Entropy of the hard-core lattice gas on a three-dimensional net with coordination 3, 4 and 6

The infinite net has sites A, B, C and D in each cell (x,y,z). The bonds are A–A(1,0,0), A–B, A–B(0,0,−1), B–B(1,0,0), B–D, B–D(0,−1,0), C–C(1,0,0), C–D and their translates, where a bare letter means cell 0. Each site holds n = 0 or 1 particles. The Boltzmann weight has a factor (1 − nᵢnⱼ) for each bond. Z sums these weights on a box of N sites with free boundaries. Bound p = lim (ln Z)/N, the entropy per site.

Bounds are rounded outwards (lower ones down, upper ones up), and the gaps between them come from the printed numbers.

Label sublattices by x mod 2, and give the states 0, 1 independent probabilities (1/2, 1/2) on A₀, B₁, C₁ and D₀; (1, 0) on A₁, B₀, C₀ and D₁, which breaks no exclusion. No state has an entropy above p, so p ≥ 0.3465.

Order the sites by z, then y, then x, then letter, and write the weight as a product of one factor W per site, which depends on that site and on a few earlier ones, its shield. Summing over the last site turns its W into a number R(shield), and so on backwards, so each site multiplies Z by between min R and max R. Moving a positive factor from some sites in one W to their translates in another leaves p unchanged, and can make R more even. Each site is numbered 0, and its shield 1, 2, … is the first k of its list, but always includes those before the semicolon, with which it interacts.
A: A(−1,0,0), B(0,0,−1); B(−1,0,0), D(0,−1,0), B(1,0,−1), D(1,−1,0), B(2,0,−1), D(2,−1,0), B(3,0,−1), C(−1,0,0)
B: A, B(−1,0,0), D(0,−1,0); D(1,−1,0), D(2,−1,0), B(1,0,−1), C(−1,0,0), B(2,0,−1), D(3,−1,0), D(−1,0,0)
C: C(−1,0,0); B, D(−1,0,0), B(0,1,−1), D(1,−1,0), B(1,1,−1), B(−1,1,−1), D(2,−1,0), D(−2,0,0), B(2,1,−1)
D: C, B; D(−1,0,0), B(0,1,−1), B(1,1,−1), B(−1,1,−1), D(−2,0,0), B(2,1,−1), B(−2,1,−1), D(−3,0,0)
States that break an exclusion within the shield cannot occur, and are left out.

With nothing moved, only the sites that interact with site 0 matter.
A: W = (1 − n₀n₁)(1 − n₀n₂), so R(00) = 2, R(01) = R(10) = R(11) = 1.
B: W = (1 − n₀n₁)(1 − n₀n₂)(1 − n₀n₃), so R(000) = 2, and otherwise R = 1.
C: W = (1 − n₀n₁), so R(0) = 2, R(1) = 1.
D: W = (1 − n₀n₁)(1 − n₀n₂), so R(00) = 2, R(01) = R(10) = R(11) = 1.
Hence 1 × 1 × 1 × 1 ≤ e^(4p) ≤ 2 × 2 × 2 × 2, and 0.000 ≤ p ≤ 0.694.

At k = 1, move factors from 1 of A to 0 of A; 2 of A to 0 of B; 1 of B to 0 of A; 2 of B to 0 of B; 3 of B to 0 of D; 1 of C to 0 of C; 2 of D to 0 of B and 1 of D to 0 of C.
A: W = (1 − n₀n₁)(1 − n₀n₂) · (7/9)^(n₀ − n₁ − n₂) · (7/8)^n₀, so R(00) = 1 + 49/72 = 121/72, R(01) = R(10) = 9/7, R(11) = 81/49.
B: W = (1 − n₀n₁)(1 − n₀n₂)(1 − n₀n₃) · (7/9)^n₀ · (8/7)^(−n₀ + n₁ + n₂ + n₃) · (5/7)^n₀, so R(000) = 1 + 35/72 = 107/72, R(001) = R(010) = R(100) = 8/7, R(011) = R(101) = R(110) = 64/49, R(111) = 512/343.
C: W = (1 − n₀n₁) · (2/3)^(n₀ − n₁) · (5/7)^n₀, so R(0) = 1 + 10/21 = 31/21, R(1) = 3/2.
D: W = (1 − n₀n₁)(1 − n₀n₂) · (7/8)^n₀ · (7/5)^(n₁ + n₂), so R(00) = 1 + 7/8 = 15/8, R(01) = R(10) = 7/5, R(11) = 49/25.
Hence 9/7 × 8/7 × 31/21 × 7/5 ≤ e^(4p) ≤ 121/72 × 512/343 × 3/2 × 49/25, and 0.277 ≤ p ≤ 0.500.

At k = 5, move factors from 1 of A to 0 of A; 2 of A to 0 of B; 2 of C to 0 of B; 1 of C to 0 of C; 2 of D to 0 of B; 1 of D to 0 of C; 1,2 of A to 0,5 of A and 1,2 of D to 0,2 of C.
A: With the exclusion already obeyed on 1–3 and 2–5, W = (1 − n₀n₁)(1 − n₀n₂) · (5/8)^(n₀ − n₁ − n₂) · (7/5)^(n₀n₅ − n₁n₂), so R(00000) = R(00010) = R(00100) = R(00110) = 1 + 5/8 = 13/8, R(00001) = R(00011) = R(00101) = R(00111) = 1 + 7/8 = 15/8, R(11000) = R(11010) = 64/35, and otherwise R = 8/5.
B: W = (1 − n₀n₁)(1 − n₀n₂)(1 − n₀n₃) · (5/8)^n₀ · (9/8)^n₀ · (1/2)^n₀, so R(00000) = R(00001) = R(00010) = R(00011) = 1 + 45/128 = 173/128, and otherwise R = 1.
C: With the exclusion already obeyed on 1–3, W = (1 − n₀n₁) · (8/9)^n₂ · (2/3)^(n₀ − n₁) · (1/2)^(n₀ − n₀n₂), so R(01000) = R(01001) = R(01010) = R(01011) = R(01100) = R(01101) = R(01110) = R(01111) = 8/9 + 16/27 = 40/27, R(10000) = R(10001) = R(10010) = R(10011) = 3/2, and otherwise R = 4/3.
D: With the exclusion already obeyed on 4–5, W = (1 − n₀n₁)(1 − n₀n₂) · 2^(n₁ − n₁n₂ + n₂), and R = 2 always.
Hence 8/5 × 1 × 4/3 × 2 ≤ e^(4p) ≤ 15/8 × 173/128 × 3/2 × 2, and 0.362 ≤ p ≤ 0.508.

Next, arbitrary moved factors are optimized for each side separately, the lower one by a local search. The upper bound is then the Markov entropy decomposition, which replaces the entropy per site by that of a site given its shield. Gaps are relative to Δ ≈ 0.414, the midpoint of the best bounds.
k | shield states | p ≥ | p ≤ | gap/Δ | time
1 | 18 | 0.394 | 0.482 | 21% | 0.1 s
2 | 20 | 0.394 | 0.461 | 16% | 0.1 s
3 | 28 | 0.394 | 0.446 | 13% | 0.1 s
4 | 56 | 0.396 | 0.433 | 8.9% | 0.1 s
6 | 176 | 0.402 | 0.422 | 4.8% | 0.2 s
8 | 560 | 0.4102 | 0.4186 | 2.0% | 0.5 s
10 | 1,664 | 0.4107 | 0.4172 | 1.6% | 2 s

The Bethe approximation, 0.4118, is not excluded by the bounds. At k = 8, the upper bound is 0.694 with nothing moved, 0.4813 with one-site factors, 0.4244 with pairs, 0.4188 with triples and 0.4186 with four-site factors, as with all factors.

The local distribution that attains the k = 10 upper bound has, uncertified, ⟨nᵢ⟩ = 0.236, against 0.250 in the product state. With an added weight w^(nᵢ) for each site, the bounds on p are these.
w | product state ≥ | k = 8 ≥ | k = 8 ≤
4/5 | 0.293 | 0.3620 | 0.3676
7/8 | 0.314 | 0.3809 | 0.3876
10/11 | 0.323 | 0.3892 | 0.3963
1 | 0.346 | 0.4102 | 0.4186
11/10 | 0.370 | 0.4318 | 0.4417
8/7 | 0.380 | 0.440 | 0.452
5/4 | 0.405 | 0.461 | 0.474